CN¹²⁺ at a bond length of 0.3, 3pπ state: a lower bound for an excited state, by cutting at its nodes

An electron moves around two fixed nuclei on the z axis: A, of charge 7, at z = −0.15, and B, of charge 6, at z = 0.15. Its distances are a from A and b from B. In atomic units, without the constant Coulomb energy between A and B,
  H = −∇²/2 + V, with V = −7/a − 6/b.
Use the prolate spheroidal coordinates λ = 10(a + b)/3 and μ = 10(a − b)/3, and let p = λ² − μ², so that λ ≥ 1, −1 ≤ μ ≤ 1 and V = 20μ/(3p) − 260λ/(3p). The eigenfunctions with angular momentum 1 about the axis can be taken to be (x + iy) times a function of λ times a function of μ. E is the energy of the one with one node in λ and no nodes in μ, named here by its united-atom limit. Numerically, E ≈ −8.52139 (computed). The task is to prove E ≥ −8.53 without a basis set.

With the factor x + iy taken out, 0.045p(H + 8.53) acts as the sum of
  L = −(λ² − 1)∂²/∂λ² − 4λ∂/∂λ + 0.38385λ² − 3.9λ and
  M = −(1 − μ²)∂²/∂μ² + 4μ∂/∂μ + 0.3μ − 0.38385μ².
Let F be L's eigenvalue with one node, and G be M's with no nodes. If −8.53 is replaced by a higher energy, F + G falls, because p > 0, and it vanishes at E. So the claim is that F + G ≥ 0. Numerically F ≈ 0.08969 and G ≈ −0.08213, so the two lower bounds can afford to lose 0.00756 between them.

To bound an eigenvalue with n nodes, cut the range at any n points. Vanishing there is n conditions, so by the min–max principle the eigenvalue is at least the lowest of the pieces' own lowest eigenvalues, for functions that vanish at the cuts. Nothing is lost if the cuts are at the true nodes. By Barta's inequality, a piece's lowest eigenvalue is at least the infimum of w = Lφ/φ, or Mφ/φ, for any smooth φ that is positive inside it. Take φ to be exp(−S) times a factor that vanishes at the cuts, with separate coefficients in S on each piece. Each round works on one variable, and first tries moving its cuts, if any are free to move. If there are none, or that wins back too little of the loss, it adds a term instead. The terms to try are drawn at random from a short list, with some constants sized from the computed mean of λ on its outermost piece. They are judged by the total over the pieces, since moving the cuts can share out a gain. Optimized values are only computed. The losses come from the printed numbers, as does the final percentage, which is rounded up.

A hydrogen-like 3p orbital with this energy has its radial node at r ≈ 0.484. At that distance from the axis in the midplane, λ = √(1 + 400r²/9), so first cut at λ = 3.4. With only λ in S, some piece has no bound (computed), so include ln(λ) too.
On 1 ≤ λ ≤ 3.4, with φ = (3.4 − λ) exp(−αλ − β ln(λ)),
  w = −β(λ² − 1)/λ² + 4β + (4α − 3.9)λ + 0.38385λ² − 2β(λ² − 1)/(λ(3.4 − λ)) − 2α(λ² − 1)/(3.4 − λ) + 4λ/(3.4 − λ) − (β/λ + α)²(λ² − 1).
The best choice is α ≈ 0.642 and β ≈ −0.025, for which inf w ≈ 0.62.
On λ ≥ 3.4, with φ = (λ − 3.4) exp(−αλ − β ln(λ)),
  w = −β(λ² − 1)/λ² + 4β + (4α − 3.9)λ + 0.38385λ² + 2β(λ² − 1)/(λ(λ − 3.4)) + 2α(λ² − 1)/(λ − 3.4) − 4λ/(λ − 3.4) − (β/λ + α)²(λ² − 1).
The best choice is α ≈ 0.580 and β ≈ 0.218, for which inf w ≈ −1.00.

μ needs no cut.
On −1 ≤ μ ≤ 1, with φ = exp(−αμ),
  w = −α²(1 − μ²) + (0.3 − 4α)μ − 0.38385μ².
The best choice is α ≈ 0.075, for which inf w ≈ −0.38.

Round 1. The bounds lose 1.1 on F and 0.30 on G, so work on F. The lowest piece is λ ≥ 3.4. A piece's level rises as it shrinks, so adjust the cut numerically, towards equal bounds. Rounded, the new cut is at λ = 3.688, and inf w on the pieces is 0.0785 and 0.0783.

Round 2. The bounds lose 0.011 on F and 0.30 on G, so work on G. The best S is about 0.075μ, for which w is −0.31, −0.10, −0.01, −0.07 and −0.25 at μ = −0.9, −0.5, 0, 0.4 and 0.8. Try another term in S:
  term | inf w
  ln(2 + μ) | −0.12611
  μ² | −0.08364
  μ⁶ | −0.21623
  ln(1 + μ²) | −0.13180
  μ³ | −0.38385
Keep μ², so that S = αμ + βμ².

Round 3. The bounds lose 0.011 on F and 0.0015 on G, so work on F. An attempt to move the cut gains little. The piece whose bound is furthest below its own computed level is 1 ≤ λ ≤ 3.688, where the best S is about 0.5997λ − 0.073 ln(λ), for which w is 0.088, 0.089, 0.079, 0.117 and 0.645 at λ = 1.1, 1.7, 2.3, 2.9 and 3.5. Try another term in S:
  term | inf w on each piece
  ln(10 + λ) | 0.08732, 0.08270
  1/(10 + λ) | 0.08785, 0.08682
  1/λ | 0.09012, 0.08770
  1/(1 + λ) | 0.08481, 0.08561
  λ³ | 0.08473, 0.07832
On the unbounded piece, λ² or λ³ would send w to −∞, so neither is ever used there, and the last entry in such a row is just the old bound.
Keep 1/λ, which has the highest total, so that S = αλ + β ln(λ) + γ/λ.

The bounds are now about 0.08770 and −0.08364, whose sum is safely positive. So it is enough to prove F ≥ 0.086 and G ≥ −0.086. On each piece, try subsets of the terms, and keep the fewest that leave room for rounding. Round their coefficients one at a time, optimizing the rest again. With these rounded coefficients, each piece's inequality is one for a polynomial on an interval, and is proved by Bernstein subdivision:
  1 ≤ λ ≤ 3.688: φ = (3.688 − λ) exp(−S) with S = 0.616λ − 0.125 ln(λ) − 0.04/λ gives w ≥ 0.086
  λ ≥ 3.688: φ = (λ − 3.688) exp(−S) with S = 0.6193λ − 0.144 ln(λ) − 0.07/λ gives w ≥ 0.086
  −1 ≤ μ ≤ 1: φ = exp(−S) with S = 0.078μ − 0.039μ² gives w ≥ −0.086
Hence F + G ≥ 0, and E ≥ −8.53, which is within 0.11% of the computed E.